Weighted clusters for the spin-1/2 Heisenberg model on the pendant-spin CdSO₄ net, J = (1, 1, 1)

Spins 1/2 sit on the infinite CdSO₄ net with one extra site hanging from every site. Its 3D cell has four sites (A1, A2, B1, B2), and A1(1,0,0) is A1 shifted by (1,0,0) cells. Each cell's six bonds form three symmetry classes:
class 1, J₁ = 1: A1–A1(1,0,0), A2–A2(0,1,0) (making chains)
class 2, J₂ = 1: A1–A2, A1–A2(0,0,1) (making chains)
class 3, J₃ = 1: A1–B2, A2–B1 (to the pendant sites, making dimers)
H = Σ J Sᵢ·Sⱼ counts each bond once, with ħ = 1. Bound the ground-state energy per site, e.

Bounds are rounded outwards (lower ones down, upper ones up). Unless stated otherwise, gaps and percentages come from the printed numbers.

Let c₁, c₂, c₃ be the means of ⟨S·S⟩ over each class. Then e = 0.5 c₁ + 0.5 c₂ + 0.5 c₃. Adding angular momenta shows 2c₂ + c₃ ≥ −5/4 on a three-arm star (A1, A2, B2, A2(0,0,1)) and 2c₁ + c₃ ≥ −5/4 on a three-arm star (A1, B2, A1(1,0,0), A1(−1,0,0)). Multiplying by 0.25 and 0.25 and summing gives e ≥ −0.6250.

Any state bounds e from above. These repeat a unit along the given cell vectors, perhaps with commuting or disjoint gates on top, so that interval arithmetic can evaluate them on the infinite lattice.
optimized unit | repeated by | e ≤
eight unentangled spins | (1,1,0) (1,−1,0) (0,0,1) | −0.375 + 10⁻⁶
eight spins with 12 commuting gates exp(−iθSᶻSᶻ), one a bond, in local axes | (1,1,0) (1,−1,0) (0,0,1) | −0.4837
one 16-site cluster | (2,0,0) (0,2,0) (0,0,1) | −0.4665
one 16-site cluster joined by two 4-site gates | (2,0,0) (1,1,1) (0,2,0) | −0.4850

For Anderson's cluster bound, spread one cell's total couplings, 2 for c₁, 2 for c₂ and 2 for c₃, over the matching terms in a cluster, to make an operator W. Averaged over its symmetry copies, ⟨W⟩ = 4e in the ground state, so e ≥ λ/4 for its lowest eigenvalue λ. The weights can be tuned, and other terms added with weights that cancel over equivalent places, since neither changes that average. These are six of 50 clusters tried with tuned weights, each the best trade-off of bound and simplicity in its size range, except V, picked as a weaker contrast:
I, A1 with its five neighbours and one further site: A1, A1(−1,0,0), A1(1,0,0), A2, A2(0,0,1), B2, B2(−1,0,0)
II, a class-3 bond with its four neighbours and three further sites: A1, B2, A1(−1,0,0), A1(1,0,0), A2, A2(0,0,1), B2(−1,0,0), B1, B1(0,0,1)
III, a class-3 bond with its four neighbours and five further sites: A1, B2, A1(−1,0,0), A1(1,0,0), A2, A2(0,0,1), B2(−1,0,0), B1, B1(0,0,1), A2(−1,0,0), A2(−1,0,1)
IV, a class-1 bond with its eight neighbours and three further sites: A1, A1(1,0,0), B2, A2, A2(0,0,1), B2(1,0,0), A2(1,0,0), A2(1,0,1), A1(−1,0,0), A1(2,0,0), B2(−1,0,0), B1, B1(0,0,1)
V, A1 with four of its five neighbours and eight further sites: A1, A1(1,0,0), A1(−1,0,0), A2, A2(0,0,1), B1, B1(0,0,1), B2(1,0,0), B2(−1,0,0), A2(0,1,0), A2(0,−1,0), A2(0,1,1), A2(0,−1,1)
VI, A1 with its five neighbours and ten further sites: A1, B2, A1(1,0,0), A1(−1,0,0), A2, A2(0,0,1), B1, B1(0,0,1), B2(1,0,0), B2(−1,0,0), A1(2,0,0), A1(−2,0,0), A2(1,0,0), A2(−1,0,0), A2(1,0,1), A2(−1,0,1)

The table has certified lower bounds on e, with the number of free weights in brackets. The gap is from a row's best bound to the best trial state's energy, relative to that energy's magnitude, 0.4850.
cluster | sites | bonds by class | equal weights | tuned weights | added pair terms | added four-site terms | gap | seconds
I | 7 | 2+2+2 | −0.5854 | −0.5438 (2) | −0.5421 (5) | −0.5421 (15) | 12% | 0.1
II | 9 | 2+2+4 | −0.5960 | −0.5408 (3) | −0.5401 (8) | −0.5401 (47) | 11% | 0.3
III | 11 | 2+4+4 | −0.6095 | −0.5395 (4) | −0.5333 (13) | −0.5328 (100) | 9.9% | 9
IV | 13 | 3+4+5 | −0.5800 | −0.5315 (6) | −0.5203 (25) | not run | 7.3% | 3
V | 13 | 6+2+4 | −0.6109 | −0.5706 (2) | −0.5589 (6) | −0.5588 (12) | 15% | 2
VI | 16 | 4+6+5 | −0.5702 | −0.5259 (4) | −0.5160 (15) | not run | 6.4% | 23
On VI, tuned weights close 52% of the gap from −0.5702 and added pair terms 12%. The 11 sites of III beat the 13 of V by 0.026.

Number the sites of VI from 1 to 16. Each row's terms share its weight evenly.
for | terms | equal weight | mean in a ground state of that W | tuned weight
c₁ | 1–3, 1–4 | 1 | −0.247 | 1.6
c₁ | 3–11, 4–12 | 1 | −0.431 | 0.4
c₂ | 1–5, 1–6 | 2/3 | −0.175 | 1.2
c₂ | 3–13, 3–15, 4–14, 4–16 | 4/3 | −0.317 | 0.8
c₃ | 1–2 | 0.4 | −0.527 | 1
c₃ | 3–9, 4–10 | 0.8 | −0.359 | 0.8
c₃ | 5–7, 6–8 | 0.8 | −0.706 | 0.2
Equal weights let c₃ be −0.706 on 5–7 but −0.359 on the equivalent 3–9. Tuning gives these two terms the weights 0.10 and 0.40, and both means become −0.475 in a mixture of the tuned W's lowest states. For total Sᶻ = 1, 2, 3, 4, 5, W's lowest levels are −2.1039, −2.1039, −2.1039, −1.9795, −1.8156, and no other sector goes below the least of them. With these rounded weights, interval Cholesky factorization proves W ≥ −2.1039, so e ≥ −0.5260. The table's −0.5259 comes from a separate certificate, with the weights tuned to seven decimals.

That optimum still tells apart operators that the lattice makes equivalent. Added terms equalize the sets (a), (b) and (c) in turn, each the best of up to four tried, using six of the eleven further free weights.
set | added terms | mean just before its turn | weight
(a) | S·S on 1–7, 1–8 | 0.195 | −1.213
(a) | S·S on 2–5, 2–6 | 0.225 | 0.719
(a) | S·S on 9–13, 9–15, 10–14, 10–16 | 0.234 | 0.494
(b) | S·S on 1–13, 1–14, 1–15, 1–16 | 0.167 | −0.288
(b) | S·S on 3–5, 3–6, 4–5, 4–6 | 0.191 | 0.113
(b) | S·S on 11–13, 11–15, 12–14, 12–16 | 0.248 | 0.175
(c) | S·S on 1–9, 1–10 | 0.200 | −0.16
(c) | S·S on 2–3, 2–4 | 0.207 | −0.056
(c) | S·S on 9–11, 10–12 | 0.223 | 0.216
The seven earlier weights are now 1.493, 0.507, 1.02, 0.98, 1.077, 0.776, 0.147. With this rounding, W ≥ −2.0669, so e ≥ −0.5168, a gain of 0.0092. With unrounded weights, the three steps bring 60%, 33% and 8% of the gain (101% in all, owing to rounding). The table's −0.5160 comes from a separate certificate, with all 15 free weights tuned to seven decimals.

The best lower bound is the table's entry for VI with added pair terms, whose certificate isn't printed. So −0.5160 ≤ e ≤ −0.4850, which is 0.1100 to 0.1410 below the unentangled state's −0.375. Quantum Monte Carlo on 1024 sites at temperature 1/40 gives an uncertified −0.4949 ± 0.0001, 68% of the way from the lower bound to the upper.
uncertified mean | optimum of cluster VI | best trial state | difference × coefficient in e
c₁ | −0.2666 | −0.2390 | 0.0138
c₂ | −0.2886 | −0.2677 | 0.0105
c₃ | −0.4768 | −0.4634 | 0.0067
The last column adds up to 0.0310, which is cluster VI's gap.

Retuning cluster IV, without added terms, at other values of J₃ gives these bounds, beside its uncertified means:
J₃ | e ≥ | c₁ | c₂ | c₃
0.25 | −0.3967 | −0.37 | −0.37 | −0.25
0.5 | −0.4325 | −0.35 | −0.35 | −0.32
0.75 | −0.4776 | −0.33 | −0.33 | −0.40
1.25 | −0.5937 | −0.26 | −0.27 | −0.53
1.5 | −0.6635 | −0.22 | −0.23 | −0.59
2 | −0.8201 | −0.16 | −0.16 | −0.66
Used as a trial state at another J₃, the original ground state has energy e + (0.5 c₃)(J₃ − 1), which can't be below that row's bound. Since e ≤ −0.4850, J₃ = 2 gives c₃ ≥ (−0.8201 + 0.4850)/0.5 ≥ −0.671 and J₃ = 0.25 gives c₃ ≤ (−0.3967 + 0.4850)/(−0.375) ≤ −0.235.